Glauber dynamics of the Ising antiferromagnet in a field on the honeycomb lattice

Every site of the honeycomb lattice (each site has 3 neighbours) has a spin + or −. A configuration's weight has a factor 1/3 per bond with equal spins and 3 per +. At rate 1 each site is redrawn given the rest. Bound the generator's least nonzero decay rate Δ, for all large periodic systems whose sides are multiples of 6 cells.

All bounds and ranges are rounded outwards (lower limits down, upper ones up).

Dobrushin's bound. A one-site difference between two coupled copies heals at rate 1. It spreads to a neighbour no faster than its influence, the total variation by which it changes that neighbour's law. So Δ ≥ 1 − Σ influence. Throughout, outside neighbours are treated as independent, even if shared or adjacent, which only adds cases. A site's law, as one neighbour (the partner) changes, with one row for each value of its odds:
other neighbours | odds +:− without the partner | P(+) if the partner is +, − | influence
++ | 1:3 | 1/10, 1/2 | 2/5
+− | 3:1 | 1/2, 9/10 | 2/5
−− | 27:1 | 9/10, 81/82 | 18/205
Here 1 − (3·2/5) is −1/5, so it fails.

Pairs. Minus the generator is a sum H of projectors hₓ = 1 − (conditional average over site x), which commute unless adjacent, so H² ≥ H + Σ{h,h′} over bonds. Also {h,h′} ≥ −c(h + h′), with c the two sites' maximal correlation given the rest. The largest distinct values:
their odds without each other | joint weights | c²
1:3, 1:3 | [[1,9], [9,9]] | 72²/(10·18·10·18) = 4/25
So the largest c equals the largest influence, and this gains nothing on Dobrushin.

Clusters. A semidefinite program shares the products in H² among the bonds and the connected sets of k sites, so that each set's Σb{h,h′} + Σah is ≥ 0 for every boundary. Then Δ ≥ 1 − Σa, summed over the sets that contain a site.
k | shapes | boundary cases | Δ ≥ (each a constant) | Δ ≥ (each a depends on the neighbours) | unknowns in the latter | seconds
2 | 1 | 6 | fails (≈ −0.20) | fails (≈ −0.15) | 6 | 0.03
3 | 1 | 18 | fails (≈ −0.20) | fails (≈ −0.086) | 20 | 0.06
4 | 2 | 37 | fails (≈ −0.13) | fails (≈ −0.052) | 36 | 0.4
5 | 2 | 84 | fails (≈ −0.11) | fails (≈ −0.042) | 65 | 4

Upper bound. Δ ≤ ⟨H²⟩/⟨H⟩ for any test function. Take Σεₓuₓ, with u = 1, −1 on +, − and ε alternating in sign. With dₓ = hₓuₓ, the ratio is 1 + 2Σ_bonds Re(ε*ε′)⟨dd′⟩/Σ_sites |ε|²⟨d²⟩. Each average lies between its extremes over all boundary conditions of a surrounding patch:
patch | ⟨d²⟩ | ⟨dd′⟩ | Δ ≤
6 sites (0.01 s) | 0.186 to 0.72 | 0.069 to 0.288 | 0.713
10 sites (0.02 s) | 0.204 to 0.665 | 0.082 to 0.252 | 0.631
14 sites (0.04 s) | 0.239 to 0.577 | 0.092 to 0.211 | 0.522
20 sites (0.9 s) | 0.286 to 0.549 | 0.1 to 0.201 | 0.454
Per cell, the last is 1 + (−6·0.1)/(2·0.549). So Δ ≤ 0.454, and none of these lower bounds is positive.